The monomer–dimer gas on the triangular lattice with second neighbours

The infinite triangular lattice with second neighbours has a site at each integer (r₁,r₂). Bonds join sites that differ by (1,0), (0,1), (1,−1), (1,1), (2,−1) or (1,−2). Dimers cover bonds, no two sharing a site, with activity z = 1. Bound the pressure p = lim (ln Z)/N per site.

Bounds are rounded outwards (lower ones down, upper ones up), and the gaps between them come from the printed numbers.

By Heilmann–Lieb the matching polynomial's roots are real, with squares x ≤ 4(12 − 1) = 44. So p is the mean of g(x) = ½ ln(1 + x), whose derivatives alternate in sign. By Godsil, ⟨xᵏ⟩ counts closed walks of length 2k on the tree of self-avoiding paths.

From any site, the paths of 1, 2, … steps number 12, 132, 1392, 14304, and the closed walks of 2, 4, … steps 12, 12² + 12×11 = 276, 12³ + 2×12×132 + 12×11² + 1392 = 7740, then 239052 and 7813992.
With ten rings of 3 bonds per cell, the mean first departs from that on the tree of all non-reversing paths at k = 3: 7800 − 6×10 = 7740.

For k = 0, 1, …, the moments mₖ = ⟨xᵏ⟩ begin 1, 12, 276, 7740, 239052, 7813992, 265069572, 9228865476. The means of (44 − x)xᵏ begin 32, 252, 4404, 101508, 2704296, 78746076.

A Gauss, Radau or Lobatto rule replaces the spectrum by a few weighted nodes with the same moments up to order K, fixing none, one or both ends of x's range as nodes. The others are the roots of a polynomial that is orthogonal under the weight which vanishes at those ends. The rule integrates a Hermite interpolant of g, whose remainder has one sign, so rules with a node at 0 give lower bounds and the others upper bounds.
K = 1: Lobatto gives (8/11) g(0) + (3/11) g(44), so p ≥ 0.519.
   Gauss gives g(12), so p ≤ 1.283.
K = 2: Radau gives (11/23) g(0) + (12/23) g(23), so p ≥ 0.829.
   Radau gives (256/289) g(63/8) + (33/289) g(44) ≈ 0.9670 + 0.2173, so p ≤ 1.185.
K = 3: Lobatto gives 0.3996 g(0) + 0.54365 g(367/21) + (348/6127) g(44) ≈ 0 + 0.7928 + 0.1081, so p ≥ 0.900.
   Gauss, from the roots of 11x² − 369x + 1392, gives 0.6918 g(4.332) + 0.3082 g(29.21) ≈ 0.5789 + 0.5252, so p ≤ 1.105.
K = 4: Radau, from the roots of 58x² − 2543x + 21079, gives 0.3117 g(0) + 0.4868 g(11.10) + 0.20147 g(32.747) ≈ 0 + 0.607 + 0.354, so p ≥ 0.961.
   Radau, from the roots of 1613x² − 44551x + 128850, gives 0.6145 g(3.282) + 0.3550 g(24.34) + 0.03053 g(44) ≈ 0.447 + 0.574 + 0.058, so p ≤ 1.079.
K = 5: Lobatto, from the roots of 8590x² − 325613x + 2230341, gives 0.2766 g(0) + 0.4602 g(8.974) + 0.2462 g(28.93) + 0.01695 g(44) ≈ 0 + 0.529 + 0.418 + 0.032, so p ≥ 0.979.
   Gauss, from the roots of 13142x³ − 709817x² + 9258161x − 16907520, gives 0.5079 g(2.174) + 0.34995 g(16.974) + 0.14215 g(34.863) ≈ 0.2933 + 0.5055 + 0.2544, so p ≤ 1.054.

Gaps are relative to the last row's midpoint, p ≈ 1.02.
K | p ≥ | p ≤ | gap/p
6 | 0.998 | 1.045 | 4.6%
7 | 1.004 | 1.035 | 3.0%
These rules and 7 exact moments took 0.8 s. The Mayer series begins 6 − 69 + 1290 − 59763/2 ≈ −28655, with growing terms. Over a range of z, K = 7 gives:
z | p ≥ | p ≤
1/4 | 0.5558 | 0.5582
1/2 | 0.767 | 0.778
1 | 1.004 | 1.035
2 | 1.258 | 1.323
4 | 1.521 | 1.635
10 | 1.876 | 2.070

The covered share of the sites is ρ = ⟨zx/(1 + zx)⟩. Its derivatives in x alternate too, and the rules without the top node are Padé approximants. These are the first few.
ρ ≤ 12z/(1 + 12z) ≤ 0.9231
ρ ≥ 12z/(1 + 23z) = 0.5000
ρ ≤ (132z + 1392z²)/(11 + 369z + 1392z²) ≤ 0.8601
ρ ≥ (696z + 14508z²)/(58 + 2543z + 21079z²) ≥ 0.6420
ρ ≤ (157704z + 4890612z² + 16907520z³)/(13142 + 709817z + 9258161z² + 16907520z³) ≤ 0.8166
K = 7 gives 0.711 ≤ ρ ≤ 0.790. The Bethe approximation, which ignores rings, gives p ≈ 1.0234, and that is not excluded by the bounds. As z → ∞, the upper rule for ½⟨ln x⟩ puts the entropy of close-packed dimers at most 0.9017 per site, where the Brègman–Kahn–Lovász bound ln(12!)/24 is 0.8329.